Three different atoms in a one-dimensional trap

Atoms A, B and C of masses 1, 1 and 6 move on a continuous line, each in a harmonic trap with ħ = ω = 1. Pairs repel by gδ(x − x′), with g(AB) = 0, g(AC) = 0.5 and g(BC) = 2. E is the lowest level of odd parity of the internal motion, without the centre of mass's ½.

Bounds are rounded outwards (lower ones down, upper ones up). Gaps come from the printed numbers.

In mass-scaled coordinates this is a plane oscillator, where a pair of reduced mass μ makes a δ line of strength γ = g√μ: 0.5√(6/7) = 0.46291 for AC and 2√(6/7) = 1.8516 for BC. Each ordering fills a wedge of angle φ, with cos²φ = (1/2) × (6/7)/1² = 3/7 (49.11°) for BAC, cos²φ = (1/2) × (6/7)/1² = 3/7 (49.11°) for ABC and cos²φ = (6/7) × (6/7)/6² = 1/49 (81.79°) for ACB. Free levels are 2, 2, 4, 4, 4, 4, 6, 6, …, and hard cores on all three pairs give 1 + 180°/81.79° in ACB, so 2 ≤ E ≤ 3.201.

In the free states with (1, 0) and (0, 1) quanta along and across AB, √π V = 0.46291 × [[3/7, 0.4949], [0.4949, 4/7]] + 1.8516 × [[3/7, −0.4949], [−0.4949, 4/7]] ≈ [[0.992, −0.687], [−0.687, 1.323]], with eigenvalues 0.451 and 1.864, so first order estimates 2 + 0.451/√π = 2.254.

Weinstein weakens each line by letting it act on only n Hermite modes. With G their free resolvent, each negative eigenvalue of 1/γ + G(ε) is a level lifted above ε. Take ε = 2.21 and the mode x exp(−x²/2), which leaves 0.71 for the motion across. On one line G = Γ(−0.105)/2Γ(0.395) = −2.2733. Between lines whose directions differ by θ, √π G = Σⱼ C(2j, j) 4⁻ʲ cos²ʲ⁻¹θ (cos²θ − 2j sin²θ)/(2j + 2 − ε):
AC and BC, θ = 180° − 81.79°: −√(1/49) × [−1/0.21 − (95/98)/1.79 − (573/19208)/3.79 − 0.000762/5.79 − 1.82×10⁻⁵/7.79 + …], so the whole series gives G = 0.4281.
On AC and BC, 1/γ + G = [[2.1602 − 2.2733, 0.4281], [0.4281, 0.5401 − 2.2733]], with eigenvalues −1.84 and −0.0069. Of two free levels under 2.21, none can stay, so E ≥ 2.21. At 2.26, [[0.410, 0.356], [0.356, −1.211]] lifts one of two, too few.

Rayleigh–Ritz with polynomials in each wedge's polar coordinates gives upper bounds. Gaps are relative to the shift from 2, about 0.211.
n | trial functions | lower | upper | gap | time
1 | 6 | 2.210 | 2.225 | 7.1% | 70 ms
2 | 18 | 2.21063 | 2.21100 | 0.18% | 70 ms
4 | 60 | 2.2106460 | 2.2106503 | 0.0020% | 80 ms
8 | 126 | 2.21064814 | 2.21064867 | 0.00025% | 0.099 s
So 2.21064814 ≤ E ≤ 2.21064867. Eight modes give 2.000 without AC (whose trial ⟨V⟩ is 0.170) and 2.000 without BC (whose trial ⟨V⟩ is 0.003).

The same methods enclose the other low levels of this symmetry.
level | free | bounds (lower at n = 8) | all cores hard
second | 2 | [2.575199, 2.575201] | 1 + 180°/49.11° ≈ 4.665 in BAC
third | 4 | [4.102895, 4.102896] | 1 + 180°/49.11° ≈ 4.665 in ABC
fourth | 4 | [4.195511, 4.195513] | 3 + 180°/81.79° ≈ 5.201 in ACB
fifth | 4 | [4.452103, 4.452106] | 1 + 360°/81.79° ≈ 5.402 in ACB
sixth | 4 | [4.579750, 4.579752] | 3 + 180°/49.11° ≈ 6.665 in BAC

Scaling all couplings:
g(AC), g(BC) | lower at n = 16 | upper
0.05, 0.2 | 2.0249286 | 2.0249287
0.25, 1 | 2.1155263 | 2.1155264
1, 4 | 2.3537208 | 2.3537214
5, 20 | 2.6938667 | 2.6938709